Exactly solvable pieces for the spin-1/2 Heisenberg model on the stacked honeycomb lattice, J = (1, 1/2)

Spins 1/2 sit on the infinite stacked honeycomb lattice (identical layers directly above each other). Its 3D cell has two sites (A1, A2), and A2(−1,0,0) is A2 shifted by (−1,0,0) cells. Each cell's five bonds form two symmetry classes:
class 1, J₁ = 1: A1–A2, A1–A2(−1,0,0), A1–A2(0,−1,0) (in a layer, making sheets)
class 2, J₂ = 1/2: A1–A1(0,0,1), A2–A2(0,0,1) (between layers, making chains)
H = Σ J Sᵢ·Sⱼ counts each bond once, with ħ = 1. Bound the ground-state energy per site, e.

Decimal bounds are rounded outwards (lower ones down, upper ones up). Gaps and percentages come from the printed numbers.

Let cₖ be the mean of ⟨S·S⟩ over class k. The classes have 3/2 and 1 bonds per site, so e = (3/2)c₁ + (1/2)c₂. An operator inequality on a small piece, averaged over its symmetry copies, constrains c₁ and c₂ in any state. Minimizing e under such constraints gives a lower bound. A piece's sites are numbered as listed, and a sum of spins shares its letter with its quantum number.

Single bonds allow −3/4 ≤ c₁, c₂ ≤ 1/4, so e ≥ −3/2, with the optimum c = (−3/4, −3/4).

Stars.
(a) On the four-arm star {A1, A2, A1(0,0,1), A2(−1,0,0), A2(0,−1,0)}, K = S₂+S₃+S₄+S₅ and T = S₁+K give S₁·K = (1/2)T(T+1) − (1/2)K(K+1) − 3/8, with minimum −3/2 at (K, T) = (2, 3/2) (next −1 at (1, 1/2), then 0 at (0, 1/2)). Its bonds 1–2, 1–4, 1–5 (class 1) and 1–3 (class 2) give 3c₁ + c₂ ≥ −3/2, which the last optimum's −3 violates.
By (a), e = (1/2)(3c₁ + c₂) ≥ −3/4, now at c = (−5/12, −1/4).

Complete multipartite pieces.
(b) On the square {A1, A2(0,0,1), A2, A1(0,0,1)} (opposite corners first), K = S₁+S₂, L = S₃+S₄ and T = K+L give K·L = (1/2)T(T+1) − (1/2)L(L+1) − (1/2)K(K+1), with minimum −2 at (K, L, T) = (1, 1, 0) (next −1 at (1, 1, 1)). Its bonds 1–3, 2–4 (class 1) and 1–4, 2–3 (class 2) give 2c₁ + 2c₂ ≥ −2, which the last optimum's −4/3 satisfies.
They gain nothing, as c = (−5/12, −1/4) still satisfies the one inequality kept for these pieces.

Trial states give upper bounds.
Put A2 down and A1 up, reversing with each step along the third axis. Then 3 of 3 and 2 of 2 bonds are antiparallel, so c = (−1/4, −1/4) and e ≤ −1/2 = −0.5.
On each antiparallel bond of class 1, with i up and j down, now apply exp(−2iθ SˣᵢSʸⱼ), and write s = sin θ, u = cos θ. These gates commute, and a partner of spin S shortens a site's mean spin by u^(2S). Summing 2S over a site's partners gives m = 3. With g = uᵐ⁻¹, a gated bond's ⟨S·S⟩ is multiplied by gᵢgⱼ + s(gᵢ + gⱼ), and any other's by u^(2S) for each partner that its ends don't share:
  c₁ = −(1/4)u⁴ − (1/2)su²
  c₂ = −(1/4)u⁶
At s = 0.28, c ≈ (−0.34136, −0.19569) and e ≤ −0.6098.

Each row keeps the pieces above it, except in the last column. Gaps run from the exact fractions above to the −0.6098 of the gated state, relative to its magnitude.
pieces added | inequalities kept for these pieces (the strongest for each left side) | e ≥ | gap | e ≥ from these and single bonds
single bonds | 4 | −1.5000 | 146% | −1.5000
stars | 7 | −0.7500 | 23% | −0.7500
complete multipartite pieces | 1 | −0.7500 | 23% | −1.2500
The last column also rests on:
  for complete multipartite pieces, e = c₁ + (1/4)(2c₁ + 2c₂) ≥ −3/4 − 1/2 = −5/4
Of the inequalities kept in all rows together, six aren't printed above, as no bound in the table needs them.

So −0.7500 ≤ e ≤ −0.6098. With e ≤ −0.6098, the inequalities above force −0.584 ≤ c₁ ≤ −0.156.

Varying J₂ alone also uses:
  3c₁ ≥ −5/4, from equal weights on the three-arm star {A1, A2, A2(−1,0,0), A2(0,−1,0)}
  c₁ + 2c₂ ≥ −5/4, from equal weights on the three-arm star {A1, A2, A1(0,0,1), A1(0,0,−1)}
  3c₁ + 2c₂ ≥ −7/4, from equal weights on the five-arm star {A1, A2, A1(0,0,1), A1(0,0,−1), A2(−1,0,0), A2(0,−1,0)}
The bound is then a broken line:
J₂ | optimal c | e ≥
0 to 1 | (−5/12, −1/4) | −5/8 − (1/4)J₂
1 to 2 | (−1/4, −1/2) | −3/8 − (1/2)J₂